How many s, p, d, f and g electrons does Gd¹²⁺ have?

Gd¹²⁺ (tellurium-like gadolinium) has 52 electrons and a fixed nucleus, with H = Σᵢ(−½∇ᵢ² − 64/rᵢ) + W (continuum, nonrelativistic, atomic units), where W sums 1/rᵢⱼ over 1326 pairs. Let n count the electrons with orbital angular momentum l. Bound ⟨n⟩ in an exact ground state, of energy E.

Bounds are rounded outwards (lower ones down, upper ones up). The gap and percentages come from the printed numbers.

The Hartree–Fock determinant [Kr] 4d¹⁰ 4f⁵ 5s ⁷H° gives E ≤ −10779. So for any number t, a lower bound L on H + tn gives, in the ground state, t⟨n⟩ ≥ L − E ≥ L + 10779. Smearing the 52 electrons to Gaussians of width s lowers their repulsion, and their difference from a screening charge (charges q shaped like exp(−r²/a²)) has a positive Coulomb energy. Dropping that square gives Onsager's inequality W ≥ Σᵢu(rᵢ) − D, with u(r) = maxₛ[Σq erf(r/√(a² + s²))/r − 1/(√(2π)s)] and D = ΣΣqq′/√(π(a² + a′²)). That leaves independent electrons, whose lowest levels we add up. At t = 0, (q, a) = (1.7, 0.023), (6.2, 0.068), (16.6, 0.18), (27.2, 0.52) gives D ≤ 3787.67 (the unrounded sum of self-energies near 50.1, 226, 611, 568 and cross terms near 166, 175, 100, 604, 363, 926). At a few radii, with one term for each Gaussian and the smeared electron's self-energy last, adding the terms as rounded:

r | best s | u(r) | screened charge 64 − ru
0.01 | 0.016 | 66 + 99 + 104 + 59 − 25 = 303 | 61.0
0.03 | 0.021 | 47 + 93 + 102 + 59 − 19 = 282 | 55.5
0.1 | 0.042 | 16.9 + 57.2 + 92.3 + 58.1 − 9.5 = 215.0 | 42.5
0.3 | 0.099 | 5.7 + 20.7 + 53.2 + 52.3 − 4.0 = 127.9 | 25.6
1 | 0.34 | 1.70 + 6.20 + 16.60 + 26.58 − 1.17 = 49.91 | 14.1
3 | 1.3 | 0.57 + 2.06 + 5.53 + 9.04 − 0.31 = 16.89 | 13.3

Lower bounds on the filled levels of −½∇² − 64/r + u are 1s² −1759.30, 2s² −290.68, 2p⁶ −278.36, 3s² −71.58, 3p⁶ −65.85, 3d¹⁰ −54.86, 4s² −21.01, 4p⁶ −18.69, 4d¹⁰ −14.43, 4f⁶ −9.01, so E ≥ −7209.50 − 3787.67 ≥ −10998. That gap, 219 or 2.0% of the upper bound's size, gets divided by t, so t can't be small, while a large t distorts the atom.

The term tn shifts every level of one l by t, so t > 0 bounds the count from below and t < 0 from above. Each time the screening is refitted and the levels are refilled. An l that the determinant leaves empty is only lowered. The table has the best t tried from a round series, and, if that gives information, a smaller and a larger one.

l | t | L | count
s | 150 | −10247 | ≥ 3.5
s | 300 | −9669 | ≥ 3.7
s | 700 | −8869 | ≥ 2.7
s | −15 | −11181 | ≤ 26.8
s | −30 | −11472 | ≤ 23.1
s | −70 | −12628 | ≤ 26.5
p | 30 | −10579 | ≥ 6.6
p | 70 | −10153 | ≥ 8.9
p | 150 | −9673 | ≥ 7.3
p | −15 | −11356 | ≤ 38.5
p | −30 | −11852 | ≤ 35.8
p | −70 | −13293 | ≤ 36.0
d | 20 | −10742 | ≥ 1.8
d | 50 | −10443 | ≥ 6.7
d | 100 | −10363 | ≥ 4.1
d | −30 | −11854 | ≤ 35.9
d | −70 | −13214 | ≤ 34.8
d | −150 | −16488 | ≤ 38.1
f | 7000 | −10989 | ≥ −0.1 (no information)
f | −20 | −11280 | ≤ 25.1
f | −50 | −12000 | ≤ 24.5
f | −100 | −13577 | ≤ 28.0
g | −10 | −11018 | ≤ 23.9
g | −20 | −11123 | ≤ 17.2
g | −50 | −11800 | ≤ 20.5

With the s levels lowered by 30, (q, a) = (4.4, 0.037), (16.5, 0.14), (16.9, 0.41), (12.3, 3) gives D ≤ 2952.45 and, per electron, the lower bounds 1s² −1811.19, 2s² −341.71, 2p⁶ −299.30, 3s² −121.44, 3p⁶ −85.75, 3d¹⁰ −75.00, 4s² −66.45, 5s² −48.18, 6s² −40.24, 7s² −36.21, 4p⁶ −34.06, 8s² −34.02, 9s² −32.78, 10s² −32.05, 11s² −31.57, 12s² −31.25, so H + tn ≥ −8518.84 − 2952.45 ≥ −11472. Compared with t = 0, the filling has 2 more in 5s, 2 more in 6s, 2 more in 7s, 2 more in 8s, 2 more in 9s, 2 more in 10s, 2 more in 11s and 2 more in 12s, with 10 fewer in 4d and 6 fewer in 4f. Hence the s count is ≤ (−11472 + 10779)/(−30) ≤ 23.1.

With the d levels raised by 50, (q, a) = (2.6, 0.028), (8.5, 0.089), (18.2, 0.24), (22.2, 0.6) gives D ≤ 3633.66 and, per electron, the lower bounds 1s² −1765.70, 2s² −296.16, 2p⁶ −284.08, 3s² −74.72, 3p⁶ −69.13, 4s² −22.63, 4p⁶ −20.29, 4f¹⁴ −10.40, 5s² −9.40, 3d¹⁰ −8.55, so H + tn ≥ −6809.32 − 3633.66 ≥ −10443. Compared with t = 0, the filling has 8 more in 4f and 2 more in 5s, with 10 fewer in 4d. Hence the d count is ≥ (−10443 + 10779)/50 ≥ 6.7.

With the f levels lowered by 50, (q, a) = (2.4, 0.027), (8.2, 0.086), (23.7, 0.25), (17.3, 0.9) gives D ≤ 3481.46 and, per electron, the lower bounds 1s² −1769.32, 2s² −299.08, 2p⁶ −287.10, 3s² −77.98, 3p⁶ −72.35, 4f¹⁴ −63.68, 3d¹⁰ −61.61, 5f¹⁰ −56.07, so H + tn ≥ −8517.78 − 3481.46 ≥ −12000. Compared with t = 0, the filling has 8 more in 4f and 10 more in 5f, with 2 fewer in 4s, 6 fewer in 4p and 10 fewer in 4d. Hence the f count is ≤ (−12000 + 10779)/(−50) ≤ 24.5.

Taking the best rows, and that each count lies between 0 and 52:

l | determinant | certified
s | 2 + 2 + 2 + 2 + 1 | 3.7 to 23.1
p | 6 + 6 + 6 | 8.9 to 35.8
d | 10 + 10 | 6.7 to 34.8
f | 5 | 0.0 to 24.5
g | 0 | 0.0 to 17.2

The lower bounds account for 19.3 of the 52 electrons, or 37%. The table shows a positive mean count for s, p and d, and leaves that open for f and g.